Three Coulomb attractions of strengths 6, 1 and 4 between masses 3, 4 and 6

In the 3D continuum (ħ = 1), three particles with masses 3, 4 and 6 have
H = p₁²/6 + p₂²/8 + p₃²/12 − 6/r₁₂ − 1/r₁₃ − 4/r₂₃.
E is the bottom of the spectrum at zero total momentum.

Final and intermediate bounds are rounded outwards (lower ones down, upper ones up), with their coefficients rounded in the safe direction and the minima after the result to the nearest. Gaps come from the printed bounds.

1. Pairs. If the momentum k is conjugate to a separation r, then ak² − g/r is a hydrogen atom, so at least −g²/(4a). A sum of such terms is at least the sum of their minima. If each particle splits its kinetic energy equally among its pairs, they get a = 7/48, 1/8, 5/48, and E ≥ −(36/(7/48) + 1/(1/8) + 16/(5/48))/4 = −3574/35 ≥ −102.12.

2. Pairs at zero total momentum. Each of these momenta is conjugate to its pair's separation, and is squared using p₁ + p₂ + p₃ = 0:
k₁₂ = 0.7p₁ − 0.3p₂, k₁₂² = 0.7p₁² + 0.3p₂² − 0.21p₃²
k₁₃ = p₁/2 − p₃/2, k₁₃² = p₁²/2 − p₂²/4 + p₃²/2
k₂₃ = p₂/3 − 2p₃/3, k₂₃² = −2p₁²/9 + p₂²/3 + 2p₃²/3
The kinetic energy is at least 0.261k₁₂² + 0.0448k₁₃² + 0.173k₂₃², term by term:
p₁²: 0.7·0.261 + (1/2)·0.0448 − (2/9)·0.173 ≤ 1/6
p₂²: 0.3·0.261 − (1/4)·0.0448 + (1/3)·0.173 ≤ 1/8
p₃²: −0.21·0.261 + (1/2)·0.0448 + (2/3)·0.173 ≤ 1/12
So E ≥ −(36/0.261 + 1/0.0448 + 16/0.173)/4 ≥ −63.19.

3. Local energy. The positive ψ = exp(−72r₁₂/7 − 2r₁₃ − 9.6r₂₃) cancels every 1/r, and by Barta's inequality E is at least the least value of
Hψ/ψ = −216/7 − 1 − 19.2 − (48/7)·cos θ₁ − (864/35)·cos θ₂ − 3.2·cos θ₃,
where θᵢ is the triangle's angle at i. With unit vectors eᵢ along the opposite sides, taken round the triangle, Σ wᵢ cos θᵢ = w₁w₂w₃(Σ 1/wᵢ² − |Σ eᵢ/wᵢ|²)/2. Here that vector's length is at least 5/16 − 35/864 − 7/48 ≥ 0, so the cosine terms are largest on a line with particle 3 in the middle, where they give 864/35 + 48/7 − 3.2 = 992/35. So E ≥ −79.4.

4. A trial state. Any state's mean energy bounds E from above. Put r₁₂ = x + y, r₁₃ = x + z, r₂₃ = y + z, with volume r₁₂r₁₃r₂₃ dx dy dz. For the weight exp(−αx − βy − γz), let Π = αβγ. In units of 1/Π³, the overlap (the integral of 1) is 2(α + β + γ)(αβ + αγ + βγ) − 4Π, and the integral of 1/r₁₂ is 2α²β² + (α + β + γ)Π. By parts, ψ = e^(−F) has ⟨p²⟩ = ⟨∇²F⟩/2. Take ψ = exp(−r₁₂ − r₁₃/2 − r₂₃).
ψ² has (α, β, γ) = (3, 4, 3), Π = 36 and overlap 2·10·33 − 4·36 = 516. 1/r₁₂ gives 2·12² + 360 = 648, 1/r₁₃ gives 2·9² + 360 = 522 and 1/r₂₃ gives 2·12² + 360 = 648.
Then p₁² gives 648 + (1/2)·522 = 909, p₂² gives 648 + 648 = 1296 and p₃² gives (1/2)·522 + 648 = 909. The kinetic energy is (1/6)·909 + (1/8)·1296 + (1/12)·909 = 1557/4 and the net attraction is 6·648 + 522 + 4·648 = 7002.
Multiplying the exponents by λ gives ⟨H⟩ ≤ 0.75437λ² − 13.569λ. At λ ≈ 8.994, E ≤ −13.569²/(4·0.75437) ≤ −61.01.

Result: −63.19 ≤ E ≤ −61.01. Relative to the trial state's total binding, 61.01, the gaps are 67.4% (equal shares), 3.6% (tuned shares) and 30.1% (local energy). A large basis gives −61.30 (uncertified), 1.89 above the lower bound and 0.29 below the upper.

In the trial state at λ = 8.994, ⟨p₁²⟩ ≈ 142.50, ⟨p₂²⟩ ≈ 203.17 and ⟨p₃²⟩ ≈ 142.50. The pair terms of step 2 then average:
12: 0.261·130.78 − 6·11.295 ≈ −33.64, against the minimum −34.48
13: 0.0448·91.708 − 9.0986 ≈ −4.99, against the minimum −5.58
23: 0.173·131.06 − 4·11.295 ≈ −22.51, against the minimum −23.12

Second case. Three particles with masses 3, 4 and 6 have
H = p₁²/6 + p₂²/8 + p₃²/12 − 6/r₁₂ − 3/r₁₃ − 2/r₂₃.

1. Pairs. If each particle splits its kinetic energy equally among its pairs, they get a = 7/48, 1/8, 5/48, and E ≥ −(36/(7/48) + 9/(1/8) + 4/(5/48))/4 = −3126/35 ≥ −89.32.

2. Pairs at zero total momentum.
k₁₂ = p₁/2 − p₂/2, k₁₂² = p₁²/2 + p₂²/2 − p₃²/4
k₁₃ = 0.4p₁ − 0.6p₃, k₁₃² = 0.4p₁² − 0.24p₂² + 0.6p₃²
k₂₃ = p₂/3 − 2p₃/3, k₂₃² = −2p₁²/9 + p₂²/3 + 2p₃²/3
The kinetic energy is at least 0.258k₁₂² + 0.144k₁₃² + 0.0916k₂₃², term by term:
p₁²: (1/2)·0.258 + 0.4·0.144 − (2/9)·0.0916 ≤ 1/6
p₂²: (1/2)·0.258 − 0.24·0.144 + (1/3)·0.0916 ≤ 1/8
p₃²: −(1/4)·0.258 + 0.6·0.144 + (2/3)·0.0916 ≤ 1/12
So E ≥ −(36/0.258 + 9/0.144 + 4/0.0916)/4 ≥ −61.43.

3. Local energy. The positive ψ = exp(−72r₁₂/7 − 6r₁₃ − 4.8r₂₃) cancels every 1/r, and by Barta's inequality E is at least the least value of
Hψ/ψ = −216/7 − 9 − 4.8 − (144/7)·cos θ₁ − (432/35)·cos θ₂ − 4.8·cos θ₃,
where θᵢ is the triangle's angle at i. With unit vectors eᵢ along the opposite sides, taken round the triangle, Σ wᵢ cos θᵢ = w₁w₂w₃(Σ 1/wᵢ² − |Σ eᵢ/wᵢ|²)/2. Here that vector's length is at least 5/24 − 7/144 − 35/432 ≥ 0, so the cosine terms are largest on a line with particle 3 in the middle, where they give 144/7 + 432/35 − 4.8 = 984/35. So E ≥ −72.78.

4. A trial state. Take ψ = exp(−3r₁₂/2 − r₁₃ − r₂₃).
ψ² has (α, β, γ) = (5, 5, 4), Π = 100 and overlap 2·14·65 − 4·100 = 1420. 1/r₁₂ gives 2·25² + 1400 = 2650, 1/r₁₃ gives 2·20² + 1400 = 2200 and 1/r₂₃ gives 2·20² + 1400 = 2200.
Then p₁² gives (3/2)·2650 + 2200 = 6175, p₂² gives (3/2)·2650 + 2200 = 6175 and p₃² gives 2200 + 2200 = 4400. The kinetic energy is (1/6)·6175 + (1/8)·6175 + (1/12)·4400 = 52025/24 and the net attraction is 6·2650 + 3·2200 + 2·2200 = 26900.
Multiplying the exponents by λ gives ⟨H⟩ ≤ 1.5266λ² − 18.943λ. At λ ≈ 6.204, E ≤ −18.943²/(4·1.5266) ≤ −58.76.

Result: −61.43 ≤ E ≤ −58.76. Relative to the trial state's total binding, 58.76, the gaps are 52.0% (equal shares), 4.5% (tuned shares) and 23.9% (local energy). A large basis gives −58.93 (uncertified).

In the trial state at λ = 6.204, ⟨p₁²⟩ ≈ 167.38, ⟨p₂²⟩ ≈ 167.38 and ⟨p₃²⟩ ≈ 119.26. The pair terms of step 2 then average:
12: 0.258·137.57 − 6·11.578 ≈ −33.97, against the minimum −34.88
13: 0.144·98.337 − 3·9.6118 ≈ −14.67, against the minimum −15.62
23: 0.0916·98.104 − 2·9.6118 ≈ −10.24, against the minimum −10.92

Third case. Three particles with masses 3, 4 and 6 have
H = p₁²/6 + p₂²/8 + p₃²/12 − 6/r₁₂ − 4/r₁₃ − 1/r₂₃.

1. Pairs. If each particle splits its kinetic energy equally among its pairs, they get a = 7/48, 1/8, 5/48, and E ≥ −(36/(7/48) + 16/(1/8) + 1/(5/48))/4 = −3364/35 ≥ −96.12.

2. Pairs at zero total momentum.
k₁₂ = 0.43p₁ − 0.57p₂, k₁₂² = 0.43p₁² + 0.57p₂² − 0.2451p₃²
k₁₃ = 3p₁/8 − 5p₃/8, k₁₃² = 3p₁²/8 − 15p₂²/64 + 5p₃²/8
k₂₃ = p₂/2 − p₃/2, k₂₃² = −p₁²/4 + p₂²/2 + p₃²/2
The kinetic energy is at least 0.251k₁₂² + 0.19k₁₃² + 0.0522k₂₃², term by term:
p₁²: 0.43·0.251 + (3/8)·0.19 − (1/4)·0.0522 ≤ 1/6
p₂²: 0.57·0.251 − (15/64)·0.19 + (1/2)·0.0522 ≤ 1/8
p₃²: −0.2451·0.251 + (5/8)·0.19 + (1/2)·0.0522 ≤ 1/12
So E ≥ −(36/0.251 + 16/0.19 + 1/0.0522)/4 ≥ −61.70.

3. Local energy. The positive ψ = exp(−72r₁₂/7 − 8r₁₃ − 2.4r₂₃) cancels every 1/r, and by Barta's inequality E is at least the least value of
Hψ/ψ = −216/7 − 16 − 1.2 − (192/7)·cos θ₁ − (216/35)·cos θ₂ − 3.2·cos θ₃,
where θᵢ is the triangle's angle at i. With unit vectors eᵢ along the opposite sides, taken round the triangle, Σ wᵢ cos θᵢ = w₁w₂w₃(Σ 1/wᵢ² − |Σ eᵢ/wᵢ|²)/2. Here that vector's length is at least 5/16 − 7/192 − 35/216 ≥ 0, so the cosine terms are largest on a line with particle 3 in the middle, where they give 192/7 + 216/35 − 3.2 = 30.4. So E ≥ −78.46.

4. A trial state. Take ψ = exp(−5r₁₂/2 − 2r₁₃ − 3r₂₃/2).
ψ² has (α, β, γ) = (9, 8, 7), Π = 504 and overlap 2·24·191 − 4·504 = 7152. 1/r₁₂ gives 2·72² + 12096 = 22464, 1/r₁₃ gives 2·63² + 12096 = 20034 and 1/r₂₃ gives 2·56² + 12096 = 18368.
Then p₁² gives (5/2)·22464 + 2·20034 = 96228, p₂² gives (5/2)·22464 + (3/2)·18368 = 83712 and p₃² gives 2·20034 + (3/2)·18368 = 67620. The kinetic energy is (1/6)·96228 + (1/8)·83712 + (1/12)·67620 = 32137 and the net attraction is 6·22464 + 4·20034 + 18368 = 233288.
Multiplying the exponents by λ gives ⟨H⟩ ≤ 4.4935λ² − 32.618λ. At λ ≈ 3.629, E ≤ −32.618²/(4·4.4935) ≤ −59.19.

Result: −61.70 ≤ E ≤ −59.19. Relative to the trial state's total binding, 59.19, the gaps are 62.4% (equal shares), 4.2% (tuned shares) and 32.6% (local energy). A large basis gives −59.53 (uncertified).

In the trial state at λ = 3.629, ⟨p₁²⟩ ≈ 177.19, ⟨p₂²⟩ ≈ 154.15 and ⟨p₃²⟩ ≈ 124.51. The pair terms of step 2 then average:
12: 0.251·133.54 − 6·11.398 ≈ −34.87, against the minimum −35.86
13: 0.19·108.14 − 4·10.165 ≈ −20.11, against the minimum −21.05
23: 0.0522·95.033 − 9.3201 ≈ −4.36, against the minimum −4.79